Thermal correlation of the spin-½ XY ferromagnet on the branched chain at T = 6

The infinite branched chain has sites A, B and C in each cell (x). The bonds are A–B, A–C, A–C(−1) and their translates, where a bare letter means cell 0. Each site has Pauli matrices X, Y, Z, and H is the sum of −XᵢXⱼ − YᵢYⱼ over bonds. Bound ⟨X₁X₂⟩, where spin 1 is on A and spin 2 is on B, in any equilibrium state at temperature T = 6 that has all of H's symmetries.

Bounds are rounded outwards (lower ones down, upper ones up), unless marked "about". Gaps come from the printed numbers.

In equilibrium no local operator a can lower the free energy, which gives the energy–entropy balance ⟨a†[H,a]⟩/T ≥ ⟨a†a⟩ ln(⟨a†a⟩/⟨aa†⟩). The right side is convex, and so at least its tangent (1 + t)⟨a†a⟩ − c⟨aa†⟩ whenever c ≥ eᵗ.

Number the nearby sites 3 = C, 4 = C(−1). Then [H, X₁] = 2iZ₁Y₂ + 2iZ₁Y₃ + 2iZ₁Y₄ and [H, Z₁] = 2iY₁X₂ − 2iX₁Y₂ + 2iY₁X₃ − 2iX₁Y₃ + 2iY₁X₄ − 2iX₁Y₄, and so on. Symmetry, with complex conjugation, reduces the averages needed below to m₁ = ⟨X₁X₂⟩ and m₂ = ⟨X₁X₃⟩. Each inequality is scaled to whole numbers.

For a lower bound:
a = Z₂ has ⟨a†a⟩ = 1, ⟨aa†⟩ = 1 and ⟨a†[H,a]⟩ = 4m₁, and with t = 0, c = 1 gives m₁ ≥ 0.
So m₁ ≥ 0.

For an upper bound:
a = X₂ + iY₁Z₂ has ⟨a†a⟩ = 2 + 2m₁, ⟨aa†⟩ = 2 − 2m₁ and ⟨a†[H,a]⟩ = 4 + 4m₁ + 4m₂, and with t = 1/2, c = 5/3 gives 3 − 17m₁ + 2m₂ ≥ 0.
As no m exceeds 1 in size, m₁ ≤ 5/17, about 0.294.

Imposing this for every a on k connected sites, at 12 equally spaced t up to ±1.1, with stationarity and positive density matrices on k + 1 sites, is a semidefinite program. Gaps are relative to a 14-site cluster's uncertified 0.16.
k | shapes of k sites | unknown averages | m₁ ≥ | m₁ ≤ | gap | time
1 | 3 | 4 | −0.008 | 1.000 | 630% | 0.6 s
2 | 2 | 10 | 0.131 | 0.194 | 39% | 0.3 s
3 | 3 | 44 | 0.138 | 0.185 | 29% | 2 s

At k = 3, the range is [−1.000, 1.000] without the balance inequalities, [0.137, 0.295] with only the negative t, [0.116, 0.185] with only the positive t, and [0.137, 0.186] with four t up to ±0.9. Leaving out stationarity changes neither end by as much as 0.001. At other temperatures, with the t spaced to suit, it is [0.040, 0.044] at T = 24, [0.076, 0.089] at T = 12, [0.221, 0.377] at T = 3 and [0.302, 0.659] at T = 3/2.